H in an anisotropic trap, m = 2, odd in z: a lower bound from the local energy, built term by term

An electron moves at distance r from a charge 1 fixed at the origin, and at distance ρ from the z axis. A harmonic trap centred on the origin has frequency 0.4 along z and 0.1 across. E is the lowest level with angular momentum 2 about the z axis that is odd in z. In atomic units
  H = −∇²/2 + V, with V = −1/r + ρ²/200 + 2z²/25.
A large variational calculation gives E ≈ 0.694186 (computed). The task is to prove a lower bound without a basis set.

The configurations are 0 ≤ ρ ≤ r, and V = −1/r + 2r²/25 − 3ρ²/40. The lowest state is unique and has no nodes beyond those that its symmetry forces, so it is χ times a function of r and ρ, where χ = (x + iy)²z. As ∇²χ = 0, ∇²(χf) = χΔf, where Δf = ∇²f + 2∇χ·∇f/χ. Then
  |∇r|² = 1, |∇ρ|² = 1, ∇r·∇ρ = ρ/r, Δr = 8/r, Δρ = 5/ρ.

The local energy of φ = χ exp(−S) is
  W = Hφ/φ = V + ΔS/2 − |∇S|²/2.
For any state ψ of this form, integration by parts gives ⟨ψ|H − W|ψ⟩ = ∫|∇ψ − ψ∇φ/φ|²/2 ≥ 0, so E ≥ inf W (Barta's inequality). Here S must be finite inside the region. It may have cusps, but no kink across a surface, which would add a delta function to W. W is concave in the coefficients of S, so optimizing them is a convex problem with one constraint for each configuration, and only a few constraints are active. Adding a multiple of f to S changes W at the rate Δf/2 − ∇S·∇f. It can raise the best bound by at most its coefficient times the sum of these rates, weighted by the active constraints' Lagrange multipliers. Limits are for ε → 0⁺. Where W diverges, the constraint is that its leading coefficient is not negative, and the rates are those of that coefficient. The rates use the printed coefficients. Multipliers and optimized values are only computed. The multipliers add up to 1, apart from those where W diverges, and negligible ones are left out. “Proved” means that W ≥ the bound, with its denominators cleared, was verified rigorously for all configurations by Bernstein subdivision. Proved bounds are rounded down, and the gaps and their percentages come from the bounds and E as printed.

Start with S = αr, for which
  W = (4α − 1)/r − α²/2 + 2r²/25 − 3ρ²/40.
With α = 0.7, E ≥ 0.23 is proved, which leaves a gap of 0.46 to the computed E.
At the optimum, the active constraint is:
  (1) r = 5.7, ρ = 5.7 (perpendicular to the axis): multiplier 1
Constraint (1) lies on r = ρ, where
  W = (4α − 1)/ρ − α²/2 + ρ²/200.

Each new term comes from a scan of simple ones, with constants sized from the variational wave function. Every candidate in turn is added, with all the coefficients roughly optimized, and one is picked by how much of the gap it closes, with a penalty for a long Δf. The other candidates shown are sampled afterwards, favouring those that gain, but leaving out any that beat it or nearly tie. Pairs of the candidates shown are tried too, though some may be skipped. A pair is kept only if it looks clearly better than those tried that include the term picked and have no tiny coefficient. The search also tries dropping a term that it added earlier, or changing any constant in it. These tries are reported only when they are adopted.

Round 1. About 80 candidates are tried for a term βf, including these:
  f = ln(10 + r²), Δf = 18/(10 + r²) − 4r²/(10 + r²)².
  f = r(r² − ρ²)/(2 + r), Δf = 18r/(2 + r) − 12ρ²/(r(2 + r)) − 14r²/(2 + r)² + 14ρ²/(2 + r)² + 2r³/(2 + r)³ − 2rρ²/(2 + r)³.
  f = ρ²/(r(20 + r)), Δf = 12/(r(20 + r)) − 10ρ²/(r³(20 + r)) − 10ρ²/(r²(20 + r)²) + 2ρ²/(r(20 + r)³).
  f = ln(10 + ρ), Δf = 5/(ρ(10 + ρ)) − 1/(10 + ρ)². It makes εW → β/4 at r = 2 + ε, ρ = ε, so β ≥ 0.
  f = (r² − ρ²)²/(5 + r)³, Δf = 4(125r − 10r² + 60ρ² − 4r³ + 9rρ²)(r² − ρ²)/(r(5 + r)⁵).
  f = ρ⁶/r⁵, Δf = 60ρ⁴/r⁵ − 70ρ⁶/r⁷.
With all the coefficients optimized again:
  f | rate at (1) | best β | bound
  ln(10 + r²) | −0.012 | −3.3 | 0.27
  r(r² − ρ²)/(2 + r) | 2.2 | 0.18 | 0.62
  ρ²/(r(20 + r)) | −0.022 | −6.7 | 0.36
  ln(10 + ρ) | −0.019 | no gain (meaning under about 1% of what is left to gain)
  (r² − ρ²)²/(5 + r)³ | 0 | no gain
  ρ⁶/r⁵ | −1.6 | −0.24 | 0.54
Keep r(r² − ρ²)/(2 + r), so that S = αr + βr(r² − ρ²)/(2 + r).
With β = 0.18 and α = 0.67, E ≥ 0.621 is proved, which leaves a gap of 0.073.
At the optimum, the active constraints are:
  (1) r = 4.8, ρ = 4.8 (perpendicular to the axis): W = −α²/2 + 5α/6 + 36β/17 − 1397/15000, multiplier 0.89
  (2) r = 5.4, ρ = 0 (along the axis): multiplier 0.11
Constraint (2) lies on ρ = 0, where
  W = (4α − 1)/r + 2r²/25 + 9βr/(2 + r) − 7βr²/(2 + r)² + βr³/(2 + r)³ − (α + 3βr²/(2 + r) − βr³/(2 + r)²)²/2.

Round 2. About 80 candidates are tried for a term γf, including these:
  f = rρ²/(10 + r²), Δf = 12r/(10 + r²) + 12ρ²/(r(10 + r²)) − 30rρ²/(10 + r²)² + 8r³ρ²/(10 + r²)³.
  f = ln(10 + ρ²), Δf = 12/(10 + ρ²) − 4ρ²/(10 + ρ²)².
  f = rρ²/(100 + r²), Δf = 12r/(100 + r²) + 12ρ²/(r(100 + r²)) − 30rρ²/(100 + r²)² + 8r³ρ²/(100 + r²)³.
  f = (r² − ρ²)²/r², Δf = −6 + 32ρ²/r² − 26ρ⁴/r⁴.
  f = r²ρ²/(30 + r²), Δf = 12r²/(30 + r²) + 26ρ²/(30 + r²) − 34r²ρ²/(30 + r²)² + 8r⁴ρ²/(30 + r²)³.
  f = ρ, Δf = 5/ρ. It makes εW → 5γ/2 at r = 2 + ε, ρ = ε, so γ ≥ 0.
  f = ρ²/(2 + r), Δf = 12/(2 + r) − 12ρ²/(r(2 + r)²) + 2ρ²/(2 + r)³.
With all the coefficients optimized again:
  f | rates at (1), (2) | weighted sum | best γ | bound
  rρ²/(10 + r²) | −0.24, 0.83 | −0.12 | −0.10 | 0.627
  ln(10 + ρ²) | −0.055, 0.6 | 0.017 | 0.097 | 0.624
  rρ²/(100 + r²) | 0.035, 0.25 | 0.059 | 0.44 | 0.643
  (r² − ρ²)²/r² | 0, −28 | −3.1 | −0.012 | 0.652
  r²ρ²/(30 + r²) | 1.0, 3.0 | 1.2 | 0.033 | 0.661
  ρ | −0.15, +∞ | +∞ | 0.026 | 0.626
  ρ²/(2 + r) | −0.28, 0.81 | −0.16 | −0.10 | 0.630
Keep r²ρ²/(30 + r²), so that S = αr + βr(r² − ρ²)/(2 + r) + γr²ρ²/(30 + r²).
With γ = 0.033, β = 0.198 and α = 0.476, E ≥ 0.66 is proved, which leaves a gap of 0.034.
At the optimum, the active constraints are:
  (1) r = 6, ρ = 6 (perpendicular to the axis): multiplier 0.56
  (2) r = 3.8, ρ = 3.8 (perpendicular to the axis): multiplier 0.41
  (3) r = 10, ρ = 0 (along the axis): multiplier 0.03

Round 3. Try other constants in the term r(r² − ρ²)/(2 + r), written as r(r² − ρ²)/(k + r):
  k = 0.3: 0.649
  k = 1: 0.677
  k = 5: 0.548
  k = 10: 0.451
Keep k = 1, so that S = αr + βr(r² − ρ²)/(1 + r) + γr²ρ²/(30 + r²).
With γ = 0.034, β = 0.179 and α = 0.432, E ≥ 0.6773 is proved, which leaves a gap of 0.017.
At the optimum, the active constraints are:
  (1) r = 6.8, ρ = 6.8 (perpendicular to the axis): multiplier 0.4
  (2) r = 3.3, ρ = 3.3 (perpendicular to the axis): multiplier 0.34
  (3) r = 3.7, ρ = 0 (along the axis): multiplier 0.26

Round 4. About 80 candidates are tried for a term δf, including these:
  f = ρ⁴/(5 + r)², Δf = 32ρ²/(5 + r)² − 32ρ⁴/(r(5 + r)³) + 6ρ⁴/(5 + r)⁴.
  f = r/(20 + ρ²), Δf = 8/(r(20 + ρ²)) − 12r/(20 + ρ²)² − 4ρ²/(r(20 + ρ²)²) + 8rρ²/(20 + ρ²)³.
  f = ρ⁶/r⁵.
  f = ρ²/r, Δf = 12/r − 10ρ²/r³.
  f = ρ²/(50 + ρ²), Δf = 12/(50 + ρ²) − 20ρ²/(50 + ρ²)² + 8ρ⁴/(50 + ρ²)³.
  f = ρ⁴/(20 + r)², Δf = 32ρ²/(20 + r)² − 32ρ⁴/(r(20 + r)³) + 6ρ⁴/(20 + r)⁴.
With all the coefficients optimized again:
  f | rates at (1), (2), (3) | weighted sum | best δ | bound
  ρ⁴/(5 + r)² | −2.7, 0.70, 0 | −0.84 | −0.017 | 0.6903
  r/(20 + ρ²) | 0.0057, 0.011, −0.081 | −0.015 | −1.2 | 0.6888
  ρ⁶/r⁵ | −1.6, −2.1, 0 | −1.4 | −0.0073 | 0.6837
  ρ²/r | −0.68, −0.23, 1.6 | 0.066 | 0.0063 | 0.6777
  ρ²/(50 + ρ²) | −0.038, 0.024, 0.12 | 0.024 | 0.59 | 0.6871
  ρ⁴/(20 + r)² | −0.48, 0.14, 0 | −0.14 | −0.062 | 0.6851
Keep ρ⁴/(5 + r)², so that S = αr + βr(r² − ρ²)/(1 + r) + γr²ρ²/(30 + r²) + δρ⁴/(5 + r)².
With δ = −0.017, γ = 0.044, β = 0.1793 and α = 0.435, E ≥ 0.6901 is proved, which leaves a gap of 0.0041.
At the optimum, the active constraints are:
  (1) r = 4.25, ρ = 3.46 (at 55° to the axis): multiplier 0.41
  (2) r = 6.43, ρ = 6.21 (at 75° to the axis): multiplier 0.4
  (3) r = 3, ρ = 3 (perpendicular to the axis): multiplier 0.19

Round 5. About 70 candidates are tried for a term ηf, including these:
  f = r²ρ²/(10 + r²), Δf = 12r²/(10 + r²) + 26ρ²/(10 + r²) − 34r²ρ²/(10 + r²)² + 8r⁴ρ²/(10 + r²)³.
  f = ρ²/(50 + ρ²).
  f = rρ²/(10 + r²).
  f = r/(50 + ρ²), Δf = 8/(r(50 + ρ²)) − 12r/(50 + ρ²)² − 4ρ²/(r(50 + ρ²)²) + 8rρ²/(50 + ρ²)³.
  f = ρ³/r², Δf = 21ρ/r² − 22ρ³/r⁴.
  f = r/(20 + ρ²).
With all the coefficients optimized again:
  f | rates at (1), (2), (3) | weighted sum | best η | bound
  r²ρ²/(10 + r²) | 1.81, −3.26, 3.36 | 0.077 | 0.0049 | 0.6905
  ρ²/(50 + ρ²) | 0.0212, −0.0344, 0.0326 | 0.0011 | no gain
  rρ²/(10 + r²) | 0.29, −0.44, 0.41 | 0.021 | 0.0081 | 0.6904
  r/(50 + ρ²) | −0.00456, −0.000535, 0.0101 | −0.00016 | −0.79 | 0.6903
  ρ³/r² | 0.68, −0.47, −0.69 | −0.040 | no gain
  r/(20 + ρ²) | −0.0118, 0.00311, 0.0151 | −0.00073 | −0.20 | 0.6904
Some of their pairs, including the one that looked best, as ηf + ζg:
  f | g | best η, ζ | bound
  ρ²/(50 + ρ²) | rρ²/(10 + r²) | −1.2, 0.15 | 0.6909
  r²ρ²/(10 + r²) | ρ³/r² | 0.018, −0.0077 | 0.6911
  rρ²/(10 + r²) | ρ³/r² | 0.096, −0.020 | 0.6925
  ρ³/r² | r/(20 + ρ²) | −0.013, −1.1 | 0.6910
Keep rρ²/(10 + r²) and ρ³/r², so that S = αr + βr(r² − ρ²)/(1 + r) + γr²ρ²/(30 + r²) + δρ⁴/(5 + r)² + ηrρ²/(10 + r²) + ζρ³/r².
With ζ = −0.02, η = 0.1, δ = −0.004, γ = 0.0362, β = 0.1929 and α = 0.3442, E ≥ 0.69244 is proved, which leaves a gap of 0.0017.
At the optimum, the active constraints are:
  (1) r = 4.82, ρ = 4.13 (at 59° to the axis): multiplier 0.53
  (2) r = 6.34, ρ = 6.27 (at 81° to the axis): multiplier 0.32
  (3) r = 2.46, ρ = 2.32 (at 71° to the axis): multiplier 0.15

Round 6. About 40 candidates are tried for a term κf, including these:
  f = ρ⁴/(2 + r)⁴, Δf = 32ρ²/(2 + r)⁴ − 64ρ⁴/(r(2 + r)⁵) + 20ρ⁴/(2 + r)⁶.
  f = (r² − ρ²)²/(5 + r)², Δf = 2(250r + 20r² + 80ρ² − 3r³ + 13rρ²)(r² − ρ²)/(r(5 + r)⁴).
  f = (r² − ρ²)²/(20 + r)², Δf = 2(4000r + 80r² + 320ρ² − 3r³ + 13rρ²)(r² − ρ²)/(r(20 + r)⁴).
  f = ln(30 + r²), Δf = 18/(30 + r²) − 4r²/(30 + r²)².
  f = r²ρ²/(100 + r²), Δf = 12r²/(100 + r²) + 26ρ²/(100 + r²) − 34r²ρ²/(100 + r²)² + 8r⁴ρ²/(100 + r²)³.
With all the coefficients optimized again:
  f | rates at (1), (2), (3) | weighted sum | best κ | bound
  ρ⁴/(2 + r)⁴ | 0.030, −0.050, 0.021 | 0.0031 | 0.27 | 0.69287
  (r² − ρ²)²/(5 + r)² | −0.051, 0.058, 0.10 | 0.0065 | no gain
  (r² − ρ²)²/(20 + r)² | −0.0048, 0.011, 0.011 | 0.0026 | no gain
  ln(30 + r²) | −0.033, −0.038, 0.17 | −0.0042 | −0.17 | 0.69295
  r²ρ²/(100 + r²) | 0.49, −0.82, 0.71 | 0.10 | 0.010 | 0.69334
Keep r²ρ²/(100 + r²), so that S = αr + βr(r² − ρ²)/(1 + r) + γr²ρ²/(30 + r²) + δρ⁴/(5 + r)² + ηrρ²/(10 + r²) + ζρ³/r² + κr²ρ²/(100 + r²).
With κ = 0.01, ζ = −0.0223, η = 0.121, δ = −0.0035, γ = 0.0295, β = 0.19443 and α = 0.3342, E ≥ 0.69332 is proved, which leaves a gap of 0.00087.

In all, S = 0.3342r + 0.19443r(r² − ρ²)/(1 + r) + 0.0295r²ρ²/(30 + r²) − 0.0035ρ⁴/(5 + r)² + 0.121rρ²/(10 + r²) − 0.0223ρ³/r² + 0.01r²ρ²/(100 + r²)
gives E ≥ 0.69332. The gap is 0.19% of the first one. Optimized, all the terms give 0.69334, and leaving out one that was added earlier would give:
  without r(r² − ρ²)/(1 + r): 0.648
  without r²ρ²/(30 + r²): 0.6852
  without ρ⁴/(5 + r)²: 0.69226
  without rρ²/(10 + r²): 0.6903
  without ρ³/r²: 0.6906